A particle in a convex octagon

The vertices are A(1, 0), B(2, 0), C(4, 1), D(9, 4), E(8, 7), F(1, 7), G(0, 5) and H(0, 1). Bound the lowest eigenvalue λ of the continuum −∇² with hard walls.

Bounds are rounded outwards (lower ones down, upper ones up), and mean energies are rounded up. Gaps and errors come from the printed bounds.

Each side has a linear function d that vanishes on it, and a point's distance from it is d/|∇d|.

side | function | length | value at (3, 4) | length/distance
AB | d₁ = y | 1 | 4 | 1/4
BC | d₂ = 2y + 2 − x | √5 | 7 | 5/7
CD | d₃ = 5y + 7 − 3x | √34 | 18 | 17/9
DE | d₄ = 31 − 3x − y | √10 | 18 | 5/9
EF | d₅ = 7 − y | 7 | 3 | 7/3
FG | d₆ = 2x + 5 − y | √5 | 7 | 5/7
GH | d₇ = x | 4 | 3 | 4/3
HA | d₈ = x + y − 1 | √2 | 6 | 1/3

The area is S = 46.5, the perimeter P = 26.8796, and the last column adds up to Q = 8.1230. As d₃ + 5d₅ + 3d₇ = 42, the inradius is R ≤ 42/(√34 + 5 + 3) ≤ 3.037. With j = 2.4048255… the first zero of J₀, the classical inequalities for convex regions give:

name | inequality | bound
Hersch | λ ≥ (π/2R)² | 0.2675
Makai | λ ≥ (πP/4S)² | 0.2061
Faber–Krahn | λ ≥ πj²/S | 0.3907
Pólya–Szegő | λ ≤ j²Q/2S | 0.5052
Pólya | λ ≤ (πP/2S)² | 0.8245

Next, |∇ψ|² = (3/8)(∂xψ − ∂yψ)² + (1/16)(∂xψ + 3∂yψ)² + (1/16)(3∂xψ + ∂yψ)². The longest chords in these directions are (39/8)×(1, −1) (between F and (47/8, 17/8)), (7/3)×(1, 3) (between B and (13/3, 7)) and 3×(3, 1) (between H and D). On a chord t×v, the squared derivative along v costs at least π²/t², so λ ≥ π²(8/507 + 9/784 + 1/144) ≥ 0.3375.

Barta's bound is the infimum of −∇²φ/φ for a positive φ. With φ = d₁^0.1 d₂^0.1 d₃^0.9 d₄^0.7 d₅^0.8 d₆^0.5 d₇^0.5 d₈^0.5 that ratio is

0.09/d₁² + 0.45/d₂² + 3.06/d₃² + 2.1/d₄² + 0.16/d₅² + 1.25/d₆² + 0.25/d₇² + 0.5/d₈² − 0.04/(d₁d₂) − 0.9/(d₁d₃) + 0.14/(d₁d₄) + 0.16/(d₁d₅) + 0.1/(d₁d₆) − 0.1/(d₁d₈) − 2.34/(d₂d₃) − 0.14/(d₂d₄) + 0.32/(d₂d₅) + 0.4/(d₂d₆) + 0.1/(d₂d₇) − 0.1/(d₂d₈) − 5.04/(d₃d₄) + 7.2/(d₃d₅) + 9.9/(d₃d₆) + 2.7/(d₃d₇) − 1.8/(d₃d₈) − 1.12/(d₄d₅) + 3.5/(d₄d₆) + 2.1/(d₄d₇) + 2.8/(d₄d₈) − 0.8/(d₅d₆) + 0.8/(d₅d₈) − 1/(d₆d₇) − 0.5/(d₆d₈) − 0.5/(d₇d₈).

Exact Bernstein coefficients on 22 triangles show it to be at least 0.342. At (3, 4), where d = (4, 7, 18, 18, 3, 7, 3, 6), it is 0.3431. This bound is below Faber–Krahn's.

Crouzeix–Raviart elements prove λ₂ ≥ 0.894, so Temple's bound is mean − variance/(0.894 − mean). The trial states are d₁d₂d₃d₄d₅d₆d₇d₈ times a polynomial. The mean energy and variance below belong to the polynomial that is best for Temple, and Rayleigh's upper bound has its own.

degree | terms | mean | variance | Temple | Rayleigh | gap/Rayleigh | time
0 | 1 | 0.7056 | 0.346 | no bound | 0.7056 | – | 10 ms
1 | 3 | 0.5740 | 0.16063 | 0.0720 | 0.5560 | 87% | 10 ms
2 | 6 | 0.5426 | 0.15276 | 0.1078 | 0.5099 | 79% | 20 ms
4 | 15 | 0.5371 | 0.1426 | 0.1375 | 0.4788 | 71% | 30 ms
6 | 28 | 0.5325 | 0.12933 | 0.1747 | 0.4682 | 63% | 50 ms
8 | 45 | 0.5324 | 0.11396 | 0.2172 | 0.4639 | 53% | 80 ms

Lehmann–Goerisch with 1106 quintic finite-element functions gives 0.4595360 ≤ λ ≤ 0.4595363. Measured from the latter, Temple's error at degree 8 is about 56 times Rayleigh's. At C, with 175.6°, ψ grows as r^1.03, but these polynomials as r².